Frustrating spins 1/2 on a 6-site fragment of the face-centred cubic lattice

All 6 sites have spin s = 1/2. H = Σ J Sᵢ·Sⱼ over 7 bonds:
J = 1 on 1–6, 2–3, 3–4, 3–5, 4–6, 5–6
J = x on 1–5
As x rises from 0, bound the first point x* at which the ground state's total spin changes.

Bounds are rounded outwards (lower ones down, upper ones up), and the intercepts and slopes of the states' lines are rounded up. Percentages come from the printed bounds.

Write H = A + xB. For x ≤ 0, Lieb–Mattis applies to the sublattices {1,2,4,5} and {3,6}, of spins 4×1/2 = 2 and 2×1/2 = 1, so S = 1. Let E be the lowest energy with S = 1, and F that of the other 3 sectors. Certified diagonalization (<0.1 s) gives, at x = 0:
S | multiplets | energy ≥ | slope ⟨B⟩ ≤
0 | 5 | −2.119 | −0.026
1 | 9 | −2.452 | 0.225
2 | 5 | −0.867 | 0.217
3 | 1 | 1.499 | 0.251

Split B into solvable pieces:
  S₁·S₅ ≥ −(1/2)×(1/2 + 1) = −0.75
So B ≥ −0.75. By Weyl, F ≥ −2.119 − 0.75x while E's state at x = 0 gives E ≤ −2.451 + 0.225x, so x* ≥ 0.332/0.975 ≥ 0.340.

E and F are concave, so they lie above their chords and below their states' lines ⟨A⟩ + x⟨B⟩. The spin holds while one of E's lines is under F's chords, and has changed once one of F's lines is under E's chords. A coarse scan first finds the spin changed at x = 1, so start there.
x = 1: E ≥ −2.249 with line −2.404 + 0.156x, and F ≥ −2.5 (S = 0) with line −1.868 − 0.631x.
  −2.451 + 0.225x minus F's chord is −0.332 at 0 and 0.274 at 1, so x* ≥ 1×0.332/0.606 ≥ 0.54.
  −1.868 − 0.631x minus E's chord is 0.584 at 0 and −0.25 at 1, so x* ≤ 1×0.584/0.834 ≤ 0.71.
x = 0.6: E ≥ −2.323 with line −2.443 + 0.202x, and F ≥ −2.273 (S = 0) with line −1.982 − 0.482x.
  [0, 0.6] is safe: at worst, at 0.6, −2.321 < −2.273.
  −2.443 + 0.202x minus F's chord is −0.0488 at 0.6 and 0.259 at 1, so x* ≥ 0.6 + 0.4×0.0488/0.3078 ≥ 0.663.
  −1.982 − 0.482x minus E's chord is 0.0518 at 0.6 and −0.215 at 1, so x* ≤ 0.6 + 0.4×0.0518/0.2668 ≤ 0.678.
x = 0.685: E ≥ −2.3053 with line −2.4392 + 0.1957x, and F ≥ −2.3151 (S = 0) with line −1.9535 − 0.5277x.
  −2.4392 + 0.1957x minus F's chord is −0.04878 at 0.6 and 0.0099545 at 0.685, so x* ≥ 0.6 + 0.085×0.04878/0.0587345 ≥ 0.6705.
  −1.9535 − 0.5277x minus E's chord is 0.05288 at 0.6 and −0.0096745 at 0.685, so x* ≤ 0.6 + 0.085×0.05288/0.0625545 ≤ 0.6719.

So 0.6705 ≤ x* ≤ 0.6719. The width is 0.21% of the lower end, and Weyl's bound reached 51% of that end. To first order in x, S = 0 would cross at (−2.119 + 2.452)/(0.225 + 0.026) ≈ 1.33. Classical spins start to cant near 0.571. Further diagonalization finds a ground state with S = 0 at x = 0.674, 1, 1.5, 2, 3, 5 and 10.